# A lower bound for every wave function made of electron pairs in fixed orbitals: 8 electrons in 6 orbitals of cyanic acid with its O–C–N angle at 75°

Cyanic acid (CHNO, SMILES OC#N), with its O–C–N angle set to 75°. It lies in the xy plane. Bond lengths in Å: O–C 1.28. We keep 8 electrons in 6 localized RHF/cc-pVDZ orbitals, and freeze the other 14. Filled in the mean field: 1 = σ(O–C), 2 = sp(N), 3 = pz(O), 4 = sp(C). Empty: 5 = sp(O) + p(N), 6 = σ*(O–C). Only h_pp and the Coulomb and exchange integrals are kept, as no others matter below.

H = Σ h_pq E_pq + ½ Σ (pq|rs) (E_pq E_rs − δ_qr E_ps), where E_pq = a†_p↑ a_q↑ + a†_p↓ a_q↓. It is defined by these rounded integrals, in units of 5 millihartree, with h_pq = h_qp and (pq|rs) = (qp|rs) = (rs|pq). Any others are zero.
h11 = −972, h22 = −670, h33 = −774, h44 = −628, h55 = −668, h66 = −644
(11|11) = 166, (11|22) = 74, (11|33) = 132, (11|44) = 85, (11|55) = 103, (11|66) = 138, (22|22) = 156, (22|33) = 60, (22|44) = 57, (22|55) = 127, (22|66) = 64, (33|33) = 155, (33|44) = 63, (33|55) = 84, (33|66) = 111, (44|44) = 125, (44|55) = 68, (44|66) = 100, (55|55) = 140, (55|66) = 86, (66|66) = 135
(12|12) = 2, (13|13) = 13, (14|14) = 4, (15|15) = 13, (16|16) = 29, (25|25) = 17, (26|26) = 1, (35|35) = 2, (36|36) = 5, (45|45) = 5, (46|46) = 10, (56|56) = 4

Proved bounds are rounded outwards, the gaps between them come from the printed numbers, and a number after “at most” is rounded up. Means, estimates and other approximate numbers below are rounded one at a time, so a list of them can miss its exact total in the last digit, and one that shows as zero may just be small.

Let E be the lowest energy of 8 electrons among states in which each of these orbitals is either empty or doubly occupied (seniority zero). They include perfect pairing, the antisymmetrized geminal power and pair coupled cluster in these orbitals, so a lower bound on E limits the expectation value of H in any of those wave functions.

## Pairs as hard-core bosons

Let b_p = a_p↓ a_p↑ and N_p = b_p†b_p, which is 0 or 1. The b of different orbitals commute, and b_p b_p† = 1 − N_p. On these states
H = Σ_p (2 h_pp + (pp|pp)) N_p + Σ_{p<q} (4 (pp|qq) − 2 K_pq) N_p N_q + Σ_{p<q} K_pq (b_p†b_q + b_q†b_p),
with K_pq = (pq|pq). Count departures from the mean-field state Φ by x_i = 1 − N_i for its filled orbitals and x_a = N_a for its empty ones. Then the first two sums are
D = −3640 + 652 x1 + 424 x2 + 399 x3 + 319 x4 + 258 x5 + 409 x6 + 292 x1x2 + 502 x1x3 + 332 x1x4 − 386 x1x5 − 494 x1x6 + 240 x2x3 + 228 x2x4 − 474 x2x5 − 254 x2x6 + 252 x3x4 − 332 x3x5 − 434 x3x6 − 262 x4x5 − 380 x4x6 + 336 x5x6

## A trial state

Moving a pair from i to a raises D by some Δ. If that were the only excitation, it would have the amplitude −t, with t = K/(Δ/2 + √(Δ²/4 + K²)), and would lower the energy by K t. These are the main ones.

| i → a | K | Δ | t | K t |
| --- | --- | --- | --- | --- |
| 1 → 5 | 13 | 524 | 0.0248 | 0.32 |
| 1 → 6 | 29 | 567 | 0.051 | 1.48 |
| 2 → 5 | 17 | 208 | 0.081 | 1.38 |
| 2 → 6 | 1 | 579 | 0.002 | 0.00 |
| 3 → 5 | 2 | 325 | 0.006 | 0.01 |
| 3 → 6 | 5 | 374 | 0.013 | 0.07 |
| 4 → 5 | 5 | 315 | 0.016 | 0.08 |
| 4 → 6 | 10 | 348 | 0.029 | 0.29 |

Tuning the amplitudes numerically for the lowest energy gives
ψ = exp(−0.02 b5†b1 − 0.05 b6†b1 − 0.08 b5†b2 − 0.01 b5†b3 − 0.01 b6†b3 − 0.02 b5†b4 − 0.03 b6†b4) Φ.
Summing exactly over its 14 configurations gives ⟨x⟩ ≈ (0.003, 0.006, 0.000, 0.001, 0.007, 0.003). D has the mean −3636.551 and the hops −6.989, both rounded up, so E ≤ −3643.54.

## A nearly linear bound on D

The squares will need a positive multiple of each x, so first get rid of most of D's products. They are large, but they are nearly those of the square of the total charge. With y_i = −x_i and y_a = x_a, the sum Σ y is zero, so we may subtract (Σ λ_p y_p)(Σ y). That takes λ_p + λ_q from the coefficient of each y_p y_q, and λ_p from that of x_p, as x² = x. If every y_p y_q had the same coefficient, taking each λ to be half of it would remove them all. In general we tune the λ numerically for the best final bound, together with the bounds on the products that remain. That tuning allows the square of any combination of the b, or of the b†, and not only the simpler squares in the next section. Tuning the λ, with general squares and nothing rounded, reaches a lower bound of about −3643.70 (computed, not proved). With
λ = (228, 64, 174, 104, 158, 190),
D = −3640 + 424 x1 + 360 x2 + 225 x3 + 215 x4 + 100 x5 + 219 x6 + 100 x1x3 − 76 x1x6 + 2 x2x3 + 60 x2x4 − 252 x2x5 − 26 x3x4 − 70 x3x6 − 86 x4x6 − 12 x5x6
Drop the positive products. Bound each negative one by its own x, using x_p (1 − x_q) ≥ 0:
−76 x1x6 ≥ −76 x1, −252 x2x5 ≥ −252 x2, −26 x3x4 ≥ −26 x3, −70 x3x6 ≥ −70 x3, −86 x4x6 ≥ −86 x4, −12 x5x6 ≥ −12 x6
That leaves
D ≥ −3640 + 348 x1 + 108 x2 + 129 x3 + 129 x4 + 100 x5 + 207 x6

## Squares that vanish to first order

To first order in its amplitudes, a state like ψ is annihilated by B_i = b_i† + Σ_a t_ia b_a† and by B_a = b_a + Σ_i t_ia b_i. Subtract Σ z_p B_p†B_p from H. That removes the hop between i and a exactly if t_ia = K_ia/(z_i + z_a). The squares of the B also contain z_p x_p + r_p (1 − x_p), where r_p = Σ_q z_q t_pq², which we round up, and the r are what lowers the bound. A hop c between two filled or two empty orbitals becomes a square when |c| (x_p + x_q) is added, so that is taken from the x too. The z should be as large as all this allows. Subtracting μ Σ y trades the filled orbitals' coefficients against the empty ones'. The numerically tuned value μ = −4 leaves room for
z = (326.5, 102.6, 112, 121.2, 101.7, 208.7)
B1 = b1† + (13/428.2) b5† + (29/535.2) b6†
B2 = b2† + (17/204.3) b5† + (1/311.3) b6†
B3 = b3† + (2/213.7) b5† + (5/320.7) b6†
B4 = b4† + (5/222.9) b5† + (10/329.9) b6†
B5 = b5 + (13/428.2) b1 + (17/204.3) b2 + (2/213.7) b3 + (5/222.9) b4
B6 = b6 + (29/535.2) b1 + (1/311.3) b2 + (5/320.7) b3 + (10/329.9) b4

The squares' cross terms also change the hops between two filled or two empty orbitals, to c = K_pq − Σ_s z_s t_ps t_qs. The table below adds up their unrounded sizes for each orbital, and rounds up. The c are about
1.71 for 1–2, 12.79 for 1–3, 3.59 for 1–4, −0.09 for 2–3, −0.21 for 2–4, −0.12 for 3–4, 3.34 for 5–6

| orbital | coefficient of x, with μ | z | r | sizes of its leftover hops | what is left |
| --- | --- | --- | --- | --- | --- |
| 1 | 344 | 326.5 | 0.707 | 18.09 | 0.117 |
| 2 | 104 | 102.6 | 0.707 | 2.01 | 0.097 |
| 3 | 125 | 112 | 0.06 | 13.01 | 0.05 |
| 4 | 125 | 121.2 | 0.243 | 3.92 | 0.123 |
| 5 | 104 | 101.7 | 1.083 | 3.34 | 0.043 |
| 6 | 211 | 208.7 | 1.099 | 3.34 | 0.059 |

No leftover is negative. Hence E ≥ −3640 − 0.707 − 0.707 − 0.06 − 0.243 − 1.083 − 1.099 = −3643.899.

The lower bound is at most 0.36 below the upper bound. Evaluating each nonnegative part in ψ shows where that slack lies.

| part | slack |
| --- | --- |
| the squares for the filled orbitals | 0.05 |
| the squares for the empty orbitals | 0.03 |
| the squares for the leftover hops | 0.16 |
| the products that were dropped or bounded | 0.12 |
| the leftover terms in x, and rounding | 0.00 |

## Putting the other hops to work

A hop K between two filled or two empty orbitals was paid for by the plain square of b_p + b_q or its adjoint, which doesn't vanish on ψ. Use the square of B_p + B_q instead. It pays for part of the main hops as well, and should win back up to about K Σ_s (t_ps + t_qs)².

| hop | K | estimated gain |
| --- | --- | --- |
| 1–2 | 2 | 0.03 |
| 1–3 | 13 | 0.08 |
| 1–4 | 4 | 0.04 |
| 5–6 | 4 | 0.07 |

Do this for 1–2, 1–3, 1–4 and 5–6. So subtract Σ Z_pq B_p†B_q, where the matrix Z has z on its diagonal and these K off it, and is positive definite. The amplitudes must now solve Σ_j Z_ij t_ja + Σ_b t_ib Z_ba = K_ia, and r_p = Σ t_pq Z_qs t_sp. With μ = −4, take
z = (343.8, 104.1, 124.6, 124.5, 104.3, 211.4)
B1 = b1† + 0.0278 b5† + 0.0515 b6†
B2 = b2† + 0.0813 b5† + 0.0018 b6†
B3 = b3† + 0.0069 b5† + 0.0128 b6†
B4 = b4† + 0.0209 b5† + 0.0289 b6†
B5 = b5 + 0.0278 b1 + 0.0813 b2 + 0.0069 b3 + 0.0209 b4
B6 = b6 + 0.0515 b1 + 0.0018 b2 + 0.0128 b3 + 0.0289 b4

The squares' cross terms also change the hops between two filled or two empty orbitals, to c = K_pq − Z_pq − Σ t_ps Z_su t_uq. The table below adds up their unrounded sizes for each orbital, and rounds up. The c are about
−0.27 for 1–2, −0.16 for 1–3, −0.38 for 1–4, −0.07 for 2–3, −0.20 for 2–4, −0.10 for 3–4, −0.62 for 5–6

| orbital | coefficient of x, with μ | z | r | sizes of its leftover hops | what is left |
| --- | --- | --- | --- | --- | --- |
| 1 | 344 | 343.8 | 0.653 | 0.82 | 0.033 |
| 2 | 104 | 104.1 | 0.692 | 0.54 | 0.052 |
| 3 | 125 | 124.6 | 0.041 | 0.33 | 0.111 |
| 4 | 125 | 124.5 | 0.227 | 0.68 | 0.047 |
| 5 | 104 | 104.3 | 1.033 | 0.62 | 0.113 |
| 6 | 211 | 211.4 | 1.066 | 0.62 | 0.046 |

No leftover is negative. Rounding the amplitudes leaves hops between filled and empty orbitals whose sizes add up to at most 0.043. Hence E ≥ −3640 − 0.653 − 0.692 − 0.041 − 0.227 − 1.033 − 1.066 − 0.043 = −3643.755.

The lower bound is at most 0.22 below the upper bound. Evaluating each nonnegative part in ψ shows where that slack lies.

| part | slack |
| --- | --- |
| the squares for the filled orbitals | 0.03 |
| the squares for the empty orbitals | 0.02 |
| the squares for the leftover hops | 0.01 |
| the products that were dropped or bounded | 0.12 |
| the leftover terms in x, and rounding | 0.05 |
| rounding of the total and of the rows above | −0.01 |

## Testing a natural-orbital functional

Piris's functional PNOF7 prescribes the means of x_p x_q and b_p†b_q directly, without a wave function. Pair the orbitals as 1–6 and 2–5, and let φ_p = √(⟨x_p⟩(1 − ⟨x_p⟩)). The two orbitals of a pair are excited together, with ⟨b_i†b_a⟩ = −φ_i. Orbitals of different pairs are excited independently, and yet have ⟨b_p†b_q⟩ = −φ_p φ_q. With ⟨x⟩ = 0.003 and 0.007 for the pairs, which is near its minimum, and 0 for any other orbital, its energy is about −3643.03. That is above the proved bound, so this test doesn't rule these means out.

## Result

So, rounding outwards, −3643.76 ≤ E ≤ −3643.54 is proved for this Hamiltonian. The window is 0.22 wide (about 1.1 millihartree), against the 3.54 by which the upper bound lies below the mean-field determinant. Diagonalizing in floating point gives E ≈ −3643.57, which isn't part of the proof.

# The same method for 8 electrons in 6 orbitals of cyanic acid with its O–C–N angle at 135°

Cyanic acid (CHNO, SMILES OC#N), with its O–C–N angle set to 135°. It lies in the xy plane. Bond lengths in Å: O–C 1.28; C–N 1.14. We keep 8 electrons in 6 localized RHF/cc-pVDZ orbitals, and freeze the other 14. Filled in the mean field: 1 = σ(O–C), 2 = sp(N), 3 = pz(O), 4 = π(C–N). Empty: 5 = π*(C–N), 6 = σ*(O–C). Only h_pp and the Coulomb and exchange integrals are kept, as no others matter below.

H = Σ h_pq E_pq + ½ Σ (pq|rs) (E_pq E_rs − δ_qr E_ps), where E_pq = a†_p↑ a_q↑ + a†_p↓ a_q↓. It is defined by these rounded integrals, in units of 5 millihartree, with h_pq = h_qp and (pq|rs) = (qp|rs) = (rs|pq). Any others are zero.
h11 = −914, h22 = −636, h33 = −721, h44 = −650, h55 = −599, h66 = −634
(11|11) = 174, (11|22) = 50, (11|33) = 131, (11|44) = 79, (11|55) = 80, (11|66) = 152, (22|22) = 153, (22|33) = 42, (22|44) = 90, (22|55) = 105, (22|66) = 54, (33|33) = 149, (33|44) = 59, (33|55) = 60, (33|66) = 120, (44|44) = 105, (44|55) = 106, (44|66) = 84, (55|55) = 114, (55|66) = 84, (66|66) = 145
(13|13) = 13, (14|14) = 3, (15|15) = 4, (16|16) = 36, (24|24) = 6, (25|25) = 13, (26|26) = 1, (36|36) = 6, (45|45) = 32, (46|46) = 4, (56|56) = 4

Let E be the lowest energy of 8 electrons among states in which each of these orbitals is either empty or doubly occupied (seniority zero).

## Pairs as hard-core bosons

On these states
H = Σ_p (2 h_pp + (pp|pp)) N_p + Σ_{p<q} (4 (pp|qq) − 2 K_pq) N_p N_q + Σ_{p<q} K_pq (b_p†b_q + b_q†b_p),
with K_pq = (pq|pq). Count departures from the mean-field state Φ by x_i = 1 − N_i for its filled orbitals and x_a = N_a for its empty ones. Then the first two sums are
D = −3501 + 646 x1 + 403 x2 + 391 x3 + 301 x4 + 222 x5 + 423 x6 + 200 x1x2 + 498 x1x3 + 310 x1x4 − 312 x1x5 − 536 x1x6 + 168 x2x3 + 348 x2x4 − 394 x2x5 − 214 x2x6 + 236 x3x4 − 240 x3x5 − 468 x3x6 − 360 x4x5 − 328 x4x6 + 328 x5x6

## A trial state

| i → a | K | Δ | t | K t |
| --- | --- | --- | --- | --- |
| 1 → 5 | 4 | 556 | 0.007 | 0.03 |
| 1 → 6 | 36 | 533 | 0.0672 | 2.42 |
| 2 → 5 | 13 | 231 | 0.056 | 0.73 |
| 2 → 6 | 1 | 612 | 0.002 | 0.00 |
| 3 → 6 | 6 | 346 | 0.017 | 0.10 |
| 4 → 5 | 32 | 163 | 0.1893 | 6.06 |
| 4 → 6 | 4 | 396 | 0.010 | 0.04 |

Tuning the amplitudes numerically for the lowest energy gives
ψ = exp(−0.01 b5†b1 − 0.07 b6†b1 − 0.05 b5†b2 − 0.01 b6†b3 − 0.19 b5†b4 − 0.01 b6†b4) Φ.
Summing exactly over its 13 configurations gives ⟨x⟩ ≈ (0.005, 0.002, 0.000, 0.035, 0.037, 0.005). D has the mean −3492.05 and the hops −18.08, both rounded up, so E ≤ −3510.13.

## A nearly linear bound on D

With y_i = −x_i and y_a = x_a, the sum Σ y is zero, so we may subtract (Σ λ_p y_p)(Σ y). Tuning the λ, with general squares and nothing rounded, reaches a lower bound of about −3510.22 (computed, not proved). With
λ = (159, 41, 87, 151, 153, 177),
D = −3501 + 487 x1 + 362 x2 + 304 x3 + 150 x4 + 69 x5 + 246 x6 + 252 x1x3 − 200 x1x6 + 40 x2x3 + 156 x2x4 − 200 x2x5 + 4 x2x6 − 2 x3x4 − 204 x3x6 − 56 x4x5 − 2 x5x6
Keep each positive product k_ia x_i x_a whose filled and empty orbitals are joined by a hop, and drop the other positive products. Bound each negative one by its own x, using x_p (1 − x_q) ≥ 0:
−200 x1x6 ≥ −200 x1, −200 x2x5 ≥ −200 x2, −2 x3x4 ≥ −2 x3, −204 x3x6 ≥ −204 x3, −56 x4x5 ≥ −56 x4, −2 x5x6 ≥ −2 x6
That leaves
D ≥ −3501 + 287 x1 + 162 x2 + 98 x3 + 94 x4 + 69 x5 + 244 x6 + 4 x2x6

## Squares that vanish to first order

Subtract Σ z_p B_p†B_p from H. Subtract the square of b_i†b_a + t_ia too, with the weight k_ia, which uses up a kept product and costs k_ia t_ia². That removes the hop between i and a exactly if t_ia = K_ia/(z_i + z_a + k_ia). The numerically tuned value μ = −8 leaves room for
z = (264.8, 149, 77.3, 81.3, 77.2, 249.7)
B1 = b1† + (4/342) b5† + (36/514.5) b6†
B2 = b2† + (13/226.2) b5† + (1/402.7) b6†
B3 = b3† + (6/327) b6†
B4 = b4† + (32/158.5) b5† + (4/331) b6†
B5 = b5 + (4/342) b1 + (13/226.2) b2 + (32/158.5) b4
B6 = b6 + (36/514.5) b1 + (1/402.7) b2 + (6/327) b3 + (4/331) b4

The squares' cross terms also change the hops between two filled or two empty orbitals, to c = K_pq − Σ_s z_s t_ps t_qs. The table below adds up their unrounded sizes for each orbital, and rounds up. The c are about
−0.10 for 1–2, 12.68 for 1–3, 2.61 for 1–4, −0.01 for 2–3, 5.10 for 2–4, −0.06 for 3–4, 3.56 for 5–6

| orbital | coefficient of x, with μ | z | r | sizes of its leftover hops | what is left |
| --- | --- | --- | --- | --- | --- |
| 1 | 279 | 264.8 | 1.234 | 15.39 | 0.044 |
| 2 | 154 | 149 | 0.257 | 5.21 | 0.047 |
| 3 | 90 | 77.3 | 0.085 | 12.75 | 0.035 |
| 4 | 86 | 81.3 | 3.184 | 7.76 | 0.124 |
| 5 | 77 | 77.2 | 3.843 | 3.57 | 0.073 |
| 6 | 252 | 249.7 | 1.336 | 3.57 | 0.066 |

No leftover is negative. The terms k t² add up to at most 0.001. Hence E ≥ −3501 − 1.234 − 0.257 − 0.085 − 3.184 − 3.843 − 1.336 − 0.001 = −3510.94.

The lower bound is at most 0.81 below the upper bound.

| part | slack |
| --- | --- |
| the squares for the filled orbitals | 0.03 |
| the squares for the empty orbitals | 0.07 |
| the squares for the leftover hops | 0.65 |
| the squares of the b_i†b_a + t | 0.00 |
| the products that were dropped or bounded | 0.03 |
| the leftover terms in x, and rounding | 0.01 |
| rounding of the total and of the rows above | 0.02 |

## Putting the other hops to work

A hop K between two filled or two empty orbitals was paid for by the plain square of b_p + b_q or its adjoint, which doesn't vanish on ψ. Use the square of B_p + B_q instead.

| hop | K | estimated gain |
| --- | --- | --- |
| 1–3 | 13 | 0.10 |
| 1–4 | 3 | 0.16 |
| 2–4 | 6 | 0.40 |
| 5–6 | 4 | 0.23 |

Do this for 1–3, 1–4, 2–4 and 5–6. So subtract Σ Z_pq B_p†B_q, where the matrix Z has z on its diagonal and these K off it, and is positive definite. The amplitudes must now solve Σ_j Z_ij t_ja + Σ_b t_ib Z_ba + k_ia t_ia = K_ia, and r_p = Σ t_pq Z_qs t_sp. With μ = −12, take
z = (275.4, 149.2, 85.7, 83.8, 84.1, 256.9)
B1 = b1† + 0.0088 b5† + 0.0671 b6†
B2 = b2† + 0.0508 b5† + 0.0018 b6†
B3 = b3† − 0.001 b5† + 0.015 b6†
B4 = b4† + 0.1884 b5† + 0.0089 b6†
B5 = b5 + 0.0088 b1 + 0.0508 b2 − 0.001 b3 + 0.1884 b4
B6 = b6 + 0.0671 b1 + 0.0018 b2 + 0.015 b3 + 0.0089 b4

The squares' cross terms also change the hops between two filled or two empty orbitals, to c = K_pq − Z_pq − Σ t_ps Z_su t_uq. The table below adds up their unrounded sizes for each orbital, and rounds up. The c are about
−0.08 for 1–2, −0.26 for 1–3, −0.34 for 1–4, −0.01 for 2–3, −0.81 for 2–4, −0.03 for 3–4, −0.36 for 5–6

| orbital | coefficient of x, with μ | z | r | sizes of its leftover hops | what is left |
| --- | --- | --- | --- | --- | --- |
| 1 | 275 | 275.4 | 1.168 | 0.69 | 0.078 |
| 2 | 150 | 149.2 | 0.219 | 0.91 | 0.109 |
| 3 | 86 | 85.7 | 0.058 | 0.3 | 0.058 |
| 4 | 82 | 83.8 | 3.019 | 1.19 | 0.029 |
| 5 | 81 | 84.1 | 3.506 | 0.36 | 0.046 |
| 6 | 256 | 256.9 | 1.297 | 0.36 | 0.037 |

No leftover is negative. Rounding the amplitudes leaves hops between filled and empty orbitals whose sizes add up to at most 0.073. The terms k t² add up to at most 0.001. Hence E ≥ −3501 − 1.168 − 0.219 − 0.058 − 3.019 − 3.506 − 1.297 − 0.073 − 0.001 = −3510.341.

The lower bound is at most 0.22 below the upper bound.

| part | slack |
| --- | --- |
| the squares for the filled orbitals | 0.01 |
| the squares for the empty orbitals | 0.04 |
| the squares for the leftover hops | 0.04 |
| the squares of the b_i†b_a + t | 0.00 |
| the products that were dropped or bounded | 0.03 |
| the leftover terms in x, and rounding | 0.07 |
| rounding of the total and of the rows above | 0.03 |

## Testing a natural-orbital functional

Piris's functional PNOF7 prescribes the means of x_p x_q and b_p†b_q directly, without a wave function. Pair the orbitals as 1–6 and 4–5, and let φ_p = √(⟨x_p⟩(1 − ⟨x_p⟩)). With ⟨x⟩ = 0.005 and 0.037 for the pairs, which is near its minimum, and 0 for any other orbital, its energy is about −3509.86. That is above the proved bound, so this test doesn't rule these means out.

## Result

So, rounding outwards, −3510.35 ≤ E ≤ −3510.13 is proved for this Hamiltonian. The window is 0.22 wide (about 1.1 millihartree), against the 9.13 by which the upper bound lies below the mean-field determinant. Diagonalizing in floating point gives E ≈ −3510.17, which isn't part of the proof.

# The same method for 8 electrons in 6 orbitals of cyanic acid with its O–C–N angle at 180°

Cyanic acid (CHNO, SMILES OC#N), with its O–C–N angle set to 180°. It lies in the xy plane. Bond lengths in Å: O–C 1.28; C–N 1.14. We keep 8 electrons in 6 localized RHF/cc-pVDZ orbitals, and freeze the other 14. Filled in the mean field: 1 = σ(O–C), 2 = sp(N), 3 = pz(O), 4 = π(C–N). Empty: 5 = π*(C–N), 6 = σ*(O–C). Only h_pp and the Coulomb and exchange integrals are kept, as no others matter below.

H = Σ h_pq E_pq + ½ Σ (pq|rs) (E_pq E_rs − δ_qr E_ps), where E_pq = a†_p↑ a_q↑ + a†_p↓ a_q↓. It is defined by these rounded integrals, in units of 5 millihartree, with h_pq = h_qp and (pq|rs) = (qp|rs) = (rs|pq). Any others are zero.
h11 = −909, h22 = −636, h33 = −713, h44 = −649, h55 = −599, h66 = −632
(11|11) = 175, (11|22) = 48, (11|33) = 131, (11|44) = 74, (11|55) = 86, (11|66) = 153, (22|22) = 152, (22|33) = 40, (22|44) = 97, (22|55) = 100, (22|66) = 52, (33|33) = 149, (33|44) = 55, (33|55) = 64, (33|66) = 121, (44|44) = 108, (44|55) = 106, (44|66) = 79, (55|55) = 111, (55|66) = 90, (66|66) = 147
(13|13) = 13, (14|14) = 2, (15|15) = 4, (16|16) = 37, (24|24) = 8, (25|25) = 12, (26|26) = 1, (35|35) = 1, (36|36) = 6, (45|45) = 30, (46|46) = 3, (56|56) = 7

Let E be the lowest energy of 8 electrons among states in which each of these orbitals is either empty or doubly occupied (seniority zero).

## Pairs as hard-core bosons

On these states
H = Σ_p (2 h_pp + (pp|pp)) N_p + Σ_{p<q} (4 (pp|qq) − 2 K_pq) N_p N_q + Σ_{p<q} K_pq (b_p†b_q + b_q†b_p),
with K_pq = (pq|pq). Count departures from the mean-field state Φ by x_i = 1 − N_i for its filled orbitals and x_a = N_a for its empty ones. Then the first two sums are
D = −3496 + 661 x1 + 396 x2 + 399 x3 + 306 x4 + 243 x5 + 409 x6 + 192 x1x2 + 498 x1x3 + 292 x1x4 − 336 x1x5 − 538 x1x6 + 160 x2x3 + 372 x2x4 − 376 x2x5 − 206 x2x6 + 220 x3x4 − 254 x3x5 − 472 x3x6 − 364 x4x5 − 310 x4x6 + 346 x5x6

## A trial state

| i → a | K | Δ | t | K t |
| --- | --- | --- | --- | --- |
| 1 → 5 | 4 | 568 | 0.007 | 0.03 |
| 1 → 6 | 37 | 532 | 0.0692 | 2.56 |
| 2 → 5 | 12 | 263 | 0.046 | 0.55 |
| 2 → 6 | 1 | 599 | 0.002 | 0.00 |
| 3 → 5 | 1 | 388 | 0.003 | 0.00 |
| 3 → 6 | 6 | 336 | 0.018 | 0.11 |
| 4 → 5 | 30 | 185 | 0.158 | 4.74 |
| 4 → 6 | 3 | 405 | 0.007 | 0.02 |

Tuning the amplitudes numerically for the lowest energy gives
ψ = exp(−0.01 b5†b1 − 0.07 b6†b1 − 0.04 b5†b2 − 0.02 b6†b3 − 0.16 b5†b4) Φ.
Summing exactly over its 11 configurations gives ⟨x⟩ ≈ (0.005, 0.002, 0.000, 0.025, 0.027, 0.005). D has the mean −3488.199 and the hops −15.596, both rounded up, so E ≤ −3503.79.

## A nearly linear bound on D

With y_i = −x_i and y_a = x_a, the sum Σ y is zero, so we may subtract (Σ λ_p y_p)(Σ y). Tuning the λ, with general squares and nothing rounded, reaches a lower bound of about −3503.89 (computed, not proved). With
λ = (209, −17, 137, 83, 119, 227),
D = −3496 + 452 x1 + 413 x2 + 262 x3 + 223 x4 + 124 x5 + 182 x6 + 152 x1x3 − 8 x1x5 − 102 x1x6 + 40 x2x3 + 306 x2x4 − 274 x2x5 + 4 x2x6 + 2 x3x5 − 108 x3x6 − 162 x4x5
Keep each positive product k_ia x_i x_a whose filled and empty orbitals are joined by a hop, and drop the other positive products. Bound each negative one by its own x, using x_p (1 − x_q) ≥ 0:
−8 x1x5 ≥ −8 x1, −102 x1x6 ≥ −102 x1, −274 x2x5 ≥ −274 x2, −108 x3x6 ≥ −108 x3, −162 x4x5 ≥ −162 x4
That leaves
D ≥ −3496 + 342 x1 + 139 x2 + 154 x3 + 61 x4 + 124 x5 + 182 x6 + 4 x2x6 + 2 x3x5

## Squares that vanish to first order

Subtract Σ z_p B_p†B_p from H. Subtract the square of b_i†b_a + t_ia too, with the weight k_ia, which uses up a kept product and costs k_ia t_ia². That removes the hop between i and a exactly if t_ia = K_ia/(z_i + z_a + k_ia). The numerically tuned value μ = 33 leaves room for
z = (361.1, 164.7, 174.1, 87.4, 87.4, 144.4)
B1 = b1† + (4/448.5) b5† + (37/505.5) b6†
B2 = b2† + (12/252.1) b5† + (1/313.1) b6†
B3 = b3† + (1/263.5) b5† + (6/318.5) b6†
B4 = b4† + (30/174.8) b5† + (3/231.8) b6†
B5 = b5 + (4/448.5) b1 + (12/252.1) b2 + (1/263.5) b3 + (30/174.8) b4
B6 = b6 + (37/505.5) b1 + (1/313.1) b2 + (6/318.5) b3 + (3/231.8) b4

The squares' cross terms also change the hops between two filled or two empty orbitals, to c = K_pq − Σ_s z_s t_ps t_qs. The table below adds up their unrounded sizes for each orbital, and rounds up. The c are about
−0.07 for 1–2, 12.80 for 1–3, 1.73 for 1–4, −0.02 for 2–3, 7.28 for 2–4, −0.09 for 3–4, 6.53 for 5–6

| orbital | coefficient of x, with μ | z | r | sizes of its leftover hops | what is left |
| --- | --- | --- | --- | --- | --- |
| 1 | 375 | 361.1 | 0.781 | 14.6 | 0.081 |
| 2 | 172 | 164.7 | 0.2 | 7.38 | 0.12 |
| 3 | 187 | 174.1 | 0.053 | 12.92 | 0.033 |
| 4 | 94 | 87.4 | 2.599 | 9.11 | 0.089 |
| 5 | 91 | 87.4 | 2.979 | 6.54 | 0.039 |
| 6 | 149 | 144.4 | 2.013 | 6.54 | 0.073 |

No leftover is negative. The terms k t² add up to at most 0.001. Hence E ≥ −3496 − 0.781 − 0.2 − 0.053 − 2.599 − 2.979 − 2.013 − 0.001 = −3504.626.

The lower bound is at most 0.84 below the upper bound.

| part | slack |
| --- | --- |
| the squares for the filled orbitals | 0.04 |
| the squares for the empty orbitals | 0.06 |
| the squares for the leftover hops | 0.66 |
| the squares of the b_i†b_a + t | 0.00 |
| the products that were dropped or bounded | 0.05 |
| the leftover terms in x, and rounding | 0.01 |
| rounding of the total and of the rows above | 0.02 |

## Putting the other hops to work

A hop K between two filled or two empty orbitals was paid for by the plain square of b_p + b_q or its adjoint, which doesn't vanish on ψ. Use the square of B_p + B_q instead.

| hop | K | estimated gain |
| --- | --- | --- |
| 1–3 | 13 | 0.11 |
| 1–4 | 2 | 0.08 |
| 2–4 | 8 | 0.39 |
| 5–6 | 7 | 0.31 |

Do this for 1–3, 1–4, 2–4 and 5–6. So subtract Σ Z_pq B_p†B_q, where the matrix Z has z on its diagonal and these K off it, and is positive definite. The amplitudes must now solve Σ_j Z_ij t_ja + Σ_b t_ib Z_ba + k_ia t_ia = K_ia, and r_p = Σ t_pq Z_qs t_sp. With μ = 32, take
z = (374.2, 170.4, 185.7, 94.3, 94.3, 151.5)
B1 = b1† + 0.0067 b5† + 0.0699 b6†
B2 = b2† + 0.0405 b5† + 0.002 b6†
B3 = b3† + 0.0029 b5† + 0.015 b6†
B4 = b4† + 0.157 b5† + 0.0071 b6†
B5 = b5 + 0.0067 b1 + 0.0405 b2 + 0.0029 b3 + 0.157 b4
B6 = b6 + 0.0699 b1 + 0.002 b2 + 0.015 b3 + 0.0071 b4

The squares' cross terms also change the hops between two filled or two empty orbitals, to c = K_pq − Z_pq − Σ t_ps Z_su t_uq. The table below adds up their unrounded sizes for each orbital, and rounds up. The c are about
−0.07 for 1–2, −0.16 for 1–3, −0.25 for 1–4, −0.02 for 2–3, −0.61 for 2–4, −0.08 for 3–4, −0.33 for 5–6

| orbital | coefficient of x, with μ | z | r | sizes of its leftover hops | what is left |
| --- | --- | --- | --- | --- | --- |
| 1 | 374 | 374.2 | 0.752 | 0.49 | 0.062 |
| 2 | 171 | 170.4 | 0.157 | 0.7 | 0.057 |
| 3 | 186 | 185.7 | 0.036 | 0.26 | 0.076 |
| 4 | 93 | 94.3 | 2.348 | 0.94 | 0.108 |
| 5 | 92 | 94.3 | 2.729 | 0.34 | 0.089 |
| 6 | 150 | 151.5 | 1.906 | 0.34 | 0.066 |

No leftover is negative. Rounding the amplitudes leaves hops between filled and empty orbitals whose sizes add up to at most 0.066. The terms k t² add up to at most 0.001. Hence E ≥ −3496 − 0.752 − 0.157 − 0.036 − 2.348 − 2.729 − 1.906 − 0.066 − 0.001 = −3503.995.

The lower bound is at most 0.21 below the upper bound.

| part | slack |
| --- | --- |
| the squares for the filled orbitals | 0.02 |
| the squares for the empty orbitals | 0.03 |
| the squares for the leftover hops | 0.03 |
| the squares of the b_i†b_a + t | 0.00 |
| the products that were dropped or bounded | 0.05 |
| the leftover terms in x, and rounding | 0.07 |
| rounding of the total and of the rows above | 0.01 |

## Testing a natural-orbital functional

Piris's functional PNOF7 prescribes the means of x_p x_q and b_p†b_q directly, without a wave function. Pair the orbitals as 1–6 and 4–5, and let φ_p = √(⟨x_p⟩(1 − ⟨x_p⟩)). With ⟨x⟩ = 0.005 and 0.026 for the pairs, which is near its minimum, and 0 for any other orbital, its energy is about −3503.66. That is above the proved bound, so this test doesn't rule these means out.

## Result

So, rounding outwards, −3504.00 ≤ E ≤ −3503.79 is proved for this Hamiltonian. The window is 0.21 wide (about 1.1 millihartree), against the 7.79 by which the upper bound lies below the mean-field determinant. Diagonalizing in floating point gives E ≈ −3503.83, which isn't part of the proof.